Bounds without integrals for a soft Coulomb potential in two dimensions

(a) A particle in two dimensions has H = −∇² + V with V = −4/√(1 + r²) + 4/(1 + r²) (ħ²/2m = 1). E₀ is its lowest energy. Enclose E₀ between the extremes of local energies.
(b) As in (a), with V = −6/√(1 + r²) + 4/(1 + r²).
(c) As in (a), with V = −16/√(1 + r²) + 4/(1 + r²).

Bounds are rounded outwards (lower ones down, upper ones up). Gaps and percentages come from the rounded numbers as printed.

(a) The ground state has no node, so work among radial states. Here ∇²ψ = ψ″ + ψ′/r, with weight r. Put y = 1/√(1 + r²) ∈ (0, 1], so that y′ = −ry³, r² = 1/y² − 1 and V = 4y² − 4y.

The positive function φ = exp(−∫W dr) has the local energy U = Hφ/φ = V + div W − W², where div W = W′ + W/r. Barta's inequality gives E₀ ≥ inf U. If φ has finite energy, its energy is an average of U, so E₀ ≤ sup U too.

With W = r(ay + by²), U = −a² + (−2ab + a − 4)y + (a² − b² + 4)y² + (2ab + a)y³ + (b² + 2b)y⁴, and inf U is largest near a = 0.681 and b = −1.06. For W = r(17y/25 − 26y²/25),
  div W = 17y/25 + 17y³/25 − 52y⁴/25 and W² = 289/625 − 884y/625 + 387y²/625 + 884y³/625 − 676y⁴/625
  U = −289/625 − 1191y/625 + 2113y²/625 − 459y³/625 − 624y⁴/625
  U + 23/30 = (y − 1/3)²[(1 − y)(1499/625 + 624y/625) + 34/525] + (2/21)(y − 17/30)² ≥ 0
so E₀ ≥ −23/30 > −0.767.

The same form can make sup U small instead. For W = r(5y/6 − 5y²/3),
  div W = 5y/6 + 5y³/6 − 10y⁴/3 and W² = 25/36 − 25y/9 + 25y²/12 + 25y³/9 − 25y⁴/9
  U = −25/36 − 7y/18 + 23y²/12 − 35y³/18 − 5y⁴/9
  −27/40 − U = y(y − 9/20)²(22/9 + 5y/9) + (41/240)(y − 1/3)² + 1/2160 + 7y/900 ≥ 0
so E₀ ≤ −27/40 = −0.675. Here W → 5/6 as r → ∞, so φ decays.

With W = r(ay + by² + ky³), U = −a² + (−2ab + a − 4)y + (a² − 2ak − b² + 4)y² + (2ab − 2bk + a − k)y³ + (2ak + b² − k² + 2b)y⁴ + (2bk + 3k)y⁵ + k²y⁶, and inf U is largest near a = 0.838, b = −1.77 and k = 0.594. For W = r(5y/6 − 7y²/4 + 7y³/12),
  div W = 5y/6 + y³/4 − 7y⁴/2 + 7y⁵/4 and W² = 25/36 − 35y/12 + 481y²/144 + 7y³/8 − 133y⁴/36 + 49y⁵/24 − 49y⁶/144
  U = −25/36 − y/4 + 95y²/144 − 5y³/8 + 7y⁴/36 − 7y⁵/24 + 49y⁶/144
  U + 2117/2916 = (y − 1/3)²[(y − 2/3)²(10109/24624 + 7y/18 + 49y²/144) + (4/57)(y − 43/36)²] + (1/324)(y − 2/9)² ≥ 0
so E₀ ≥ −2117/2916 > −0.726.

So −0.726 ≤ E₀ ≤ −0.675, a gap of 18% of the zero-point energy (0.276). Numerically (uncertified) E₀ ≈ −0.7236. On the same scale the lower bounds −0.767 and −0.726 miss it by 16% and 0.87%, and the upper by 18%.

(b) Put y = 1/√(1 + r²) ∈ (0, 1], so that y′ = −ry³, r² = 1/y² − 1 and V = 4y² − 6y.

With W = r(ay + by²), U = −a² + (−2ab + a − 6)y + (a² − b² + 4)y² + (2ab + a)y³ + (b² + 2b)y⁴, and inf U is largest near a = 1.04 and b = −0.902. For W = r(y − 17y²/20),
  div W = y + y³ − 17y⁴/10 and W² = 1 − 17y/10 − 111y²/400 + 17y³/10 − 289y⁴/400
  U = −1 − 33y/10 + 1711y²/400 − 7y³/10 − 391y⁴/400
  U + 26/15 = (y − 1/2)²[(1 − y)(531/200 + 391y/400) + 2769/25280] + (2523/31600)(y − 253/348)² ≥ 0
so E₀ ≥ −26/15 > −1.734.

The same form can make sup U small instead. For W = r(13y/10 − 27y²/20),
  div W = 13y/10 + 13y³/10 − 27y⁴/10 and W² = 169/100 − 351y/100 + 53y²/400 + 351y³/100 − 729y⁴/400
  U = −169/100 − 119y/100 + 1547y²/400 − 221y³/100 − 351y⁴/400
  −1072/675 − U = (y − 2/3)²(17/75 + 169y/50 + 351y²/400) + (9/400)(y − 2/9)² ≥ 0
so E₀ ≤ −1072/675 < −1.588. Here W → 13/10 as r → ∞, so φ decays.

So −1.734 ≤ E₀ ≤ −1.588, a gap of 26% of the zero-point energy (0.563). Numerically (uncertified) E₀ ≈ −1.6867. On the same scale the lower bound misses it by 8.4%, and the upper by 18%.

(c) Put y = 1/√(1 + r²) ∈ (0, 1], so that y′ = −ry³, r² = 1/y² − 1 and V = 4y² − 16y.

With W = r(ay + by²), U = −a² + (−2ab + a − 16)y + (a² − b² + 4)y² + (2ab + a)y³ + (b² + 2b)y⁴, and inf U is largest near a = 2.55 and b = −0.963. For W = r(5y/2 − 11y²/12),
  div W = 5y/2 + 5y³/2 − 11y⁴/6 and W² = 25/4 − 55y/12 − 779y²/144 + 55y³/12 − 121y⁴/144
  U = −25/4 − 107y/12 + 1355y²/144 − 25y³/12 − 143y⁴/144
  U + 9051/1024 = (y − 3/4)²[(1 − y)(1315/288 + 143y/144) + 79/2304] + (5/576)(y − 3/8)² ≥ 0
so E₀ ≥ −9051/1024 > −8.839.

The same form can make sup U small instead. For W = r(3y − 3y²/2),
  div W = 3y + 3y³ − 3y⁴ and W² = 9 − 9y − 27y²/4 + 9y³ − 9y⁴/4
  U = −9 − 4y + 43y²/4 − 6y³ − 3y⁴/4
  −217/25 − U = 8/25 + 4y − 43y²/4 + 6y³ + 3y⁴/4 = (y − 4/5)²(1/50 + 36y/5 + 3y²/4) + (27/100)(y − 16/15)² ≥ 0
so E₀ ≤ −217/25 = −8.68. Here W → 3 as r → ∞, so φ decays.

So −8.839 ≤ E₀ ≤ −8.680, a gap of 5.0% of the zero-point energy (3.19). Numerically (uncertified) E₀ ≈ −8.8128. On the same scale the lower bound misses it by 0.82%, and the upper by 4.2%.